The three lowest [3,1]D levels of four electrons on a many-valley donor of charge 18, by Lehmann's method

In an isotropic effective-mass model, four electrons with spin and valley labels are bound to a fixed charge Z = 18. In the continuum and in effective hartree, H = Σᵢ(pᵢ²/2 − 18/rᵢ) + Σᵢ<ⱼ 1/rᵢⱼ. The sector [3,1]D has an orbital function of Young symmetry [3,1] (three electrons can share an orbital, but not four), L = 2 and even parity, with multiplets at E₁ ≤ E₂ ≤ …. Enclose E₁, E₂ and E₃.

Bounds and ranges are rounded outwards (lower ends down, upper ends up), with c and η rounded up. Gaps and the last table's ranges come from the printed numbers.

For a large nuclear charge Z, first-order perturbation theory gives:
order as Z → ∞ | configuration | energy | at Z = 18
1 | 1s³3d | −(14/9)Z² + 2.2078Z | −464.26
2 | 1s³4d | −(49/32)Z² + 2.0622Z | −459.01
3 | 1s³5d | −(38/25)Z² + 1.9948Z | −456.57
4 | 1s³6d | −(109/72)Z² + 1.9582Z | −455.25

Lehmann's method needs a proved count of the [3,1]D levels below some ρ. Bazley's inequality 1/r₁₂ ≥ P(P r₁₂ P)⁻¹P gives solvable Hamiltonians below H, where P projects on pairs from a set of hydrogenic and compact Slater-type orbitals. All omitted orbitals of each l are lowered to the first of them (marked ≥) and feel no repulsion, so the lowest state that uses one is infinitely degenerate, and caps every bound.
orbitals | states | cap (core + omitted orbitals) | E₁ ≥ | E₂ ≥ | E₃ ≥ | E₄ ≥
no repulsion | – | – | −504 | −496.125 | −492.48 | −490.5
1s, 3d–6d | 724 | [3]S + ≥7d at −464.622 | −474.037 | −468.512 | −465.940 | −464.622
1s, 3d–6d + 2 compact | 1117 | [3]S + ≥7d at −458.939 | −468.358 | −462.830 | −460.257 | −458.939
1s, 3d–6d + 5 compact | 3603 | [3]S + ≥7d at −457.548 | −466.956 | −461.435 | −458.865 | −457.548
1s, 3d–7d + 5 compact | 6156 | [3]S + ≥8d at −456.773 | −466.947 | −461.422 | −458.851 | −457.448
1s, 3d–7d + 9 compact | 18504 | [3]S + ≥8d at −456.370 | −466.516 | −461.004 | −458.441 | −457.042
1s, 3d–7d + 14 compact | 50206 | [3]S + ≥8d at −456.190 | −466.301 | −460.803 | −458.251 | −456.858

From above, 500 Gaussians exp(−Σ aᵢⱼ rᵢ·rⱼ) times (uₓ + iu_y)(vₓ + iv_y), with u and v linear in the rᵢ, projected on [3,1]D, give E₁ ≤ −465.56041, E₂ ≤ −460.0888 and E₃ ≤ −457.556. E₁ and E₂ are at least 4.7 apart; E₂ and E₃ are at least 1.8 apart; E₃ and E₄ are at least 0.69 apart. So exactly three levels lie below ρ = −456.858.

If (H − x)(H − ρ)/(H + c) is negative on a j-dimensional trial space, with H + c > 0, at least j levels lie between x and ρ. For normalized Ritz vectors ψᵢ with values Uᵢ, the inverse is needed only on Rᵢ = (H − Uᵢ)ψᵢ, and only from above (Goerisch). Split H into kinetic and potential energy, T + V. In this sector H ≥ −466.301, so a dilation gives 0.88T + V ≥ −466.301/0.88. Hence H + c ≥ 0.12(T + 40) for c = 534.7 ≥ 0.12 × 40 + 466.301/0.88. Heat kernels then give a matrix η ≥ ⟨Rᵢ,(T + 40)⁻¹Rⱼ⟩. As (ρ + c)/0.12 ≤ 649, level i loses about 649ηᵢᵢ/(ρ − Uᵢ) while that is well below the spacings. Otherwise a higher vector's loss can drag down the levels beneath it. The proved bounds solve the whole 3×3 problem, in ball arithmetic.
25 Gaussians (5.1 s):
  U₁ = −465.195, ‖R₁‖² = 23500, η₁₁ = 0.304, proved E₁ ≥ −524.9
  U₂ = −459.738, ‖R₂‖² = 23500, η₂₂ = 0.306, proved E₂ ≥ −495.7
  U₃ = −457.224, ‖R₃‖² = 23500, η₃₃ = 0.300, proved E₃ ≥ −482.8
70 Gaussians (31 s):
  U₁ = −465.535, ‖R₁‖² = 7990, η₁₁ = 0.0248, proved E₁ ≥ −475.04
  U₂ = −460.060, ‖R₂‖² = 7840, η₂₂ = 0.0236, proved E₂ ≥ −467.35
  U₃ = −457.527, ‖R₃‖² = 7750, η₃₃ = 0.0226, proved E₃ ≥ −463.88
200 Gaussians (190 s):
  U₁ = −465.5592, ‖R₁‖² = 2170, loss ≈ 649 × 0.00122/8.70 = 0.091, proved E₁ ≥ −465.6508
  U₂ = −460.087, ‖R₂‖² = 2100, loss ≈ 649 × 0.00123/3.23 = 0.25, proved E₂ ≥ −460.356
  U₃ = −457.554, ‖R₃‖² = 2060, loss ≈ 649 × 0.00152/0.696 = 1.4, proved E₃ ≥ −458.92
500 Gaussians (1200 s):
  U₁ = −465.56041, ‖R₁‖² = 444, loss ≈ 649 × 6.95×10⁻⁵/8.70 = 0.0052, proved E₁ ≥ −465.56560
  U₂ = −460.0888, ‖R₂‖² = 595, loss ≈ 649 × 7.81×10⁻⁵/3.23 = 0.016, proved E₂ ≥ −460.1046
  U₃ = −457.556, ‖R₃‖² = 616, loss ≈ 649 × 1.09×10⁻⁴/0.698 = 0.10, proved E₃ ≥ −457.657

Lower bounds with 500 Gaussians, and gaps relative to binding energies of about 12.5, 7.03 and 4.50:
method | E₁ | E₂ | E₃
comparison Hamiltonian | −466.301 (5.9%) | −460.803 (10%) | −458.251 (15%)
Lehmann without the weight 1/(H + c) | −1341 (7000%) | −645 (2600%) | −516.3 (1300%)
one vector, ρ = the next comparison level | −465.56938 (0.072%) | −460.1159 (0.39%) | −457.657 (2.2%)
one vector, ρ = the bound just proved for the level above | −465.56833 (0.063%) | −460.1095 (0.29%) | −457.657 (2.2%)
all three vectors together | −465.56560 (0.042%) | −460.1046 (0.22%) | −457.657 (2.2%)
For E₁, moving ρ from −460.803 to −456.858 by including the higher vectors narrows the gap by a factor of 1.7.

The [3,1]D continuum starts at the lowest [3]S level of three electrons, which a separate calculation puts in [−453.0545, −453.0544]. The best enclosures follow, with each binding energy also written as 112.5/ν². The last two columns are the trial states', and uncertified.
i | Eᵢ | Eᵢ − E₁ | binding | ν | ⟨Σrᵢ⟩ | repulsion
1 | [−465.56560, −465.56041] | 0 | [12.5059, 12.5112] | [2.99865, 2.99930] | 0.960 | 37.14
2 | [−460.1046, −460.0888] | [5.455, 5.477] | [7.034, 7.051] | [3.9943, 3.9993] | 1.66 | 34.95
3 | [−457.657, −457.556] | [7.90, 8.01] | [4.50, 4.61] | [4.939, 5.000] | 2.56 | 33.94